A moment hierarchy for spins 1/2 on a polyhedron of 20 triangles and 6 quadrilaterals

All 18 sites have spin s = 1/2. H = Σ J Sᵢ·Sⱼ over 42 bonds:
J = 1 on the path 1–2–…–18, 1–3, 1–4, 1–8, 2–6, 2–9, 3–5, 4–8, 5–7, 6–9, 6–10, 6–12, 7–9, 7–12, 7–13, 9–13, 10–12, 10–13, 10–14, 11–15, 11–16, 12–18, 13–18, 14–17, 15–17, 16–18
It has 262,144 states and 12 site symmetries. Enclose its ground-state energy E₀.

Bounds are rounded outwards (lower ones down, upper ones up). Gaps and percentages come from the printed bounds.

Luttinger–Tisza. As a matrix, J + diag(μ) ⪰ 0 for μ = 1.79 on {1,3,4,15,16,17}, 2.47 on {2,5,8,11,14,18} and 2.84 on {6,7,9,10,12,13}. Then H + ½Σ μSᵢ² is a sum of squares, and E₀ ≥ −½Σ μ s(s+1) = −½(6×1.79×0.75 + 6×2.47×0.75 + 6×2.84×0.75) ≥ −15.9750. With s² instead, unentangled states have ⟨H⟩ ≥ −5.3250.

Or split H into solvable pieces and their symmetry images, and add up the minima. S(A) sums the spins on the sites A:
  (1/4) S₆·S(2,5,10,12) ≥ −(1/4)×(1/2)×(2 + 1) = −3/8 [6 images]
  (1/2) S(1,2,3)² ≥ (1/2)×(1/2)×(3/2) = 3/8; likewise S(1,4,8)², S(3,4,5)², S(11,15,16)², S(14,15,17)² and S(16,17,18)²
  (3/8) S(2,6,9)² ≥ (3/8)×(1/2)×(3/2) = 9/32; likewise S(5,6,7)², S(7,8,9)², S(10,11,12)², S(10,13,14)² and S(12,13,18)²
  (1/8) S(6,7,12)² ≥ (1/8)×(1/2)×(3/2) = 3/32; likewise S(6,9,10)², S(6,10,12)², S(7,9,13)², S(7,12,13)² and S(9,10,13)²
Pairs in several pieces get their full J: 3/4 + 1/4 = 1 on 2–6, 6–7; 4×1/4 = 1 on 6–10 (and pairs equivalent by symmetry). Subtract the squares' s(s+1) terms, 18×(3/4) = 27/2. So E₀ ≥ −6×3/8 + 6×3/8 + 6×9/32 + 6×3/32 − 27/2 = −45/4. Luttinger–Tisza's optimum would make 0.5 S(1,2,3)² ≈ 0.02, below its minimum.

From above, couple spins of sizes a and b to c (a ⊗ b → c), step by step. In a coupled state Sᵢ acts as gᵢS(A) (projection theorem), with g = 1 at first. Joining A to B adds the energy K times the product S(A)·S(B), where K = Σ J gᵢgⱼ over the bonds between them:
  Align S(1,9) to 1: g = 1/2.
  Align S(2,8) to 1: g = 1/2.
  Align S(5,12) to 1: g = 1/2.
  Align S(6,11) to 1: g = 1/2.
  Align S(13,17) to 1: g = 1/2.
  Align S(14,18) to 1: g = 1/2.
  S(6,11) with S₁₀, 1 ⊗ 1/2 → 1/2: product (0.75 − 2 − 0.75)/2 = −1, K = 2×1×(1/2) = 1, energy −1; g scales by (2 − 1)/0.75 = 4/3 and −1/3.
  S₃ with S₄, 1/2 ⊗ 1/2 → 0: product (0 − 0.75 − 0.75)/2 = −0.75, K = 1, energy −0.75.
  S(6,10,11) with S₇, 1/2 ⊗ 1/2 → 1: product (2 − 0.75 − 0.75)/2 = 0.25, K = 1×(2/3) = 2/3, energy 1/6; g scales by 1/2 and 1/2.
  S(13,17) with S(14,18), 1 ⊗ 1 → 0: product (0 − 2 − 2)/2 = −2, K = 4×1×(1/2)×(1/2) = 1, energy −2.
  S₁₅ with S₁₆, 1/2 ⊗ 1/2 → 0: product (0 − 0.75 − 0.75)/2 = −0.75, K = 1, energy −0.75.
  S(5,12) with S(6,7,10,11), 1 ⊗ 1 → 0: product (0 − 2 − 2)/2 = −2, K = 3×1×(1/3)×(1/2) + 2×1×(1/2)×(1/2) + 1×(−1/6)×(1/2) = 11/12, energy −11/6.
  S(1,9) with S(2,8), 1 ⊗ 1 → 0: product (0 − 2 − 2)/2 = −2, K = 4×1×(1/2)×(1/2) = 1, energy −2.
So E₀ ≤ −1 − 2×0.75 + 1/6 − 2×2 − 11/6 = −49/6, with S = 0.

Matrix-product states of spin 0 keeping 10, 30, 100 and 110 multiplets (1 s) certify E₀ ≤ −9.0146, −9.0570, −9.0575 and −9.0575. From below, minimize ⟨H⟩ over moments that obey ⟨O†O⟩ ≥ 0 for O in a growing span of operators, and two commutator conditions that any ground state meets. Quadratics are Sᵢ·Sⱼ, Sᵢ×Sⱼ and the symmetric traceless tensors SᵢᵃSⱼᵇ. Gaps are relative to the best trial energy, −9.0575:
  the identity and the 18 spins, which is Luttinger–Tisza with the best μ (21 moments, <0.1 s): E₀ ≥ −15.9520, gap 76%
  + quadratics on the 42 bonds (214 moments, 0.1 s): E₀ ≥ −10.1014, gap 12%
  + quadratics on 99 pairs within distance 2 (701 moments, 0.8 s): E₀ ≥ −9.7481, gap 7.6%
  + quadratics on all 153 pairs (867 moments, 2 s): E₀ ≥ −9.6697, gap 6.8%
  + ⟨[H, Sᵢ·Sⱼ×Sₖ]⟩ = 0 (867 moments, 3 s): E₀ ≥ −9.6155, gap 6.2%
  + ⟨[O†, [H, O]]⟩ ≥ 0 (867 moments, 7 s): E₀ ≥ −9.5361, gap 5.3%
So −0.52979 ≤ E₀/18 ≤ −0.50319. Entanglement gains at least −5.325 + 9.0575 = 3.7325, and the enclosure's width, 0.4786, is 13% of that.

The quadratics gain 6.2823 in reaching −9.6697. That bound falls to −9.8462 (3% of the gain lost) without Sᵢ·Sⱼ, falls to −9.8485 (3% of the gain lost) without Sᵢ×Sⱼ and falls to −9.7013 (under 1% of the gain lost) without the tensors.

Uncertified mean ⟨Sᵢ·Sⱼ⟩ in the last relaxation (trial state in brackets), for 90 of the 153 pairs:
  distance 1: −0.243 (−0.204) on 12 pairs like 1–2, −0.212 (−0.248) on 6 pairs like 1–3, −0.304 (−0.296) on 12 pairs like 2–6, −0.020 (0.002) on 6 pairs like 6–7, −0.262 (−0.263) on 6 pairs like 6–10
  distance 2: 0.086 (0.090) on 6 pairs like 1–5, −0.008 (−0.012) on 12 pairs like 1–6
  distance 3: −0.057 (−0.039) on 12 pairs like 1–10
  distance 4: 0.013 (0.007) on 12 pairs like 1–11
  distance 5: −0.029 (−0.025) on 6 pairs like 1–15
The pieces' gap of 24% arises as the trial state's unrounded correlations give 0.25 S₆·S(2,5,10,12) ≈ −0.28 against −0.375, 0.5 S(1,2,3)² ≈ 0.47 against 0.375, 0.375 S(2,6,9)² ≈ 0.40 against 9/32 and 0.125 S(6,7,12)² ≈ 0.15 against 3/32.

With ⟨H⟩ at most the trial energy, quadratics and commutators certify that in any ground state ⟨Sᵢ·Sⱼ⟩, averaged over the 6 pairs like 6–7, is in [−0.242, 0.184], which leaves its sign open. Likewise S(S+1) ≤ 3.5, so the total spin is at most 1.